Ten impenetrable particles of unequal masses

Point particles of masses 4, 1, 4, 4, 4, 4, 1, 1, 4 and 4 keep that order in a hard box of length 1. H = −Σ(1/mᵢ)∂ᵢ², and ψ vanishes at every contact, so this is a billiard in a 10-simplex. Bound its ground energy E, in units of π².

Bounds are rounded outwards (lower ones down, upper ones up). Percentages come from the printed bounds.

Equal masses m are free fermions with E = 385/m, and adding mass lowers E, so 385/4 ≤ E ≤ 385.

Let s₀, …, s₁₀ be the gaps. Their product φ is positive, and its local energy Hφ/φ, whose minimum is a lower bound (Barta), is 1/(2s₀s₁) + 2/(s₁s₂) + 1/(2s₂s₃) + 1/(2s₃s₄) + 1/(2s₄s₅) + 1/(2s₅s₆) + 2/(s₆s₇) + 2/(s₇s₈) + 1/(2s₈s₉) + 1/(2s₉s₁₀). Apply AM–GM with the weights (5, 8, 3, 4, 4, 3, 7, 7, 3, 6)/50. The resulting monomial is least at s = (5, 13, 11, 7, 8, 7, 10, 14, 10, 9, 6)/100, so π²E ≥ 8×50³/(5⁵·6⁶·7²⁸·8¹⁶·9⁹·10²⁰·11¹¹·12⁹·13¹³·14¹⁴·16⁸·20⁵·24⁶)^(1/50), or E ≥ 96.85.

Dropping the kinetic energy of every (k + 1)-th particle turns it into a wall that may stand anywhere. A block between walls costs e/length², and by Hölder the blocks together cost at least (Σ∛e)³. Unequal blocks are triangles and tetrahedra, certified by finite elements. Their e and all cube roots are rounded down.

k | frozen particles | blocks' masses and e | cost
1 | 1, 3, 5, 7, 9 | (1) 1; (4) 1/4; (4) 1/4; (1) 1; (4) 1/4 | (1 + 0.629 + 0.629 + 1 + 0.629)³ ≥ 58.72
1 | 2, 4, 6, 8, 10 | (4) 1/4; (4) 1/4; (4) 1/4; (1) 1; (4) 1/4 | (0.629 + 0.629 + 0.629 + 1 + 0.629)³ ≥ 43.46
2 | 1, 4, 7, 10 | (1, 4) 2.812; (4, 4) 5/4; (1, 4) 2.812 | (1.411 + 1.077 + 1.411)³ ≥ 59.27
2 | 2, 5, 8 | (4) 1/4; (4, 4) 5/4; (4, 1) 2.812; (4, 4) 5/4 | (0.629 + 1.077 + 1.411 + 1.077)³ ≥ 73.77
2 | 3, 6, 9 | (4, 1) 2.812; (4, 4) 5/4; (1, 1) 5; (4) 1/4 | (1.411 + 1.077 + 1.709 + 0.629)³ ≥ 112.3
3 | 1, 5, 9 | (1, 4, 4) 6.327; (4, 1, 1) 9.474; (4) 1/4 | (1.849 + 2.115 + 0.629)³ ≥ 96.89
3 | 2, 6, 10 | (4) 1/4; (4, 4, 4) 7/2; (1, 1, 4) 9.474 | (0.629 + 1.518 + 2.115)³ ≥ 77.41
3 | 3, 7 | (4, 1) 2.812; (4, 4, 4) 7/2; (1, 4, 4) 6.327 | (1.411 + 1.518 + 1.849)³ ≥ 109.0
3 | 4, 8 | (4, 1, 4) 6.027; (4, 4, 1) 6.327; (4, 4) 5/4 | (1.819 + 1.849 + 1.077)³ ≥ 106.8

Each particle moves in k of its k + 1 rows, so E ≥ 58.72 + 43.46 ≥ 102.1, E ≥ (59.27 + 73.77 + 112.3)/2 ≥ 122.6 and E ≥ (96.89 + 77.41 + 109.0 + 106.8)/3 ≥ 130.0. From above, try Πsᵃ, with a power a for each gap.

gap | adjacent Σ1/m | a | Σ(1/m)/(2a − 1) | mean s
s₀ | 1/4 | 1 | 1/4 | 3/43 = 0.070
s₁ | 1/4 + 1 = 5/4 | 7/4 | 1/2 | 4.5/43 = 0.105
s₂ | 1 + 1/4 = 5/4 | 7/4 | 1/2 | 4.5/43 = 0.105
s₃ | 1/4 + 1/4 = 1/2 | 5/4 | 1/3 | 3.5/43 = 0.081
s₄ | 1/4 + 1/4 = 1/2 | 5/4 | 1/3 | 3.5/43 = 0.081
s₅ | 1/4 + 1/4 = 1/2 | 5/4 | 1/3 | 3.5/43 = 0.081
s₆ | 1/4 + 1 = 5/4 | 7/4 | 1/2 | 4.5/43 = 0.105
s₇ | 1 + 1 = 2 | 2 | 2/3 | 5/43 = 0.116
s₈ | 1 + 1/4 = 5/4 | 7/4 | 1/2 | 4.5/43 = 0.105
s₉ | 1/4 + 1/4 = 1/2 | 5/4 | 1/3 | 3.5/43 = 0.081
s₁₀ | 1/4 | 1 | 1/4 | 3/43 = 0.070

With Σ(2a + 1) = 43 and the fourth column's sum, Dirichlet's integral gives π²E ≤ 42×41×(9/2)/4. A polynomial factor improves on it:

degree | terms | E ≤ | excess over 130.0 | time
0 | 1 | 196.3 | 51% | 7 ms
1 | 11 | 194.5 | 50% | 9 ms
2 | 66 | 178.8 | 38% | 20 ms
3 | 286 | 174.3 | 34% | 0.2 s

So 130.0 ≤ E ≤ 174.3, where the lower bound is that of k = 3. The last trial state has the mean gaps (0.064, 0.106, 0.106, 0.079, 0.079, 0.080, 0.109, 0.126, 0.108, 0.079, 0.064).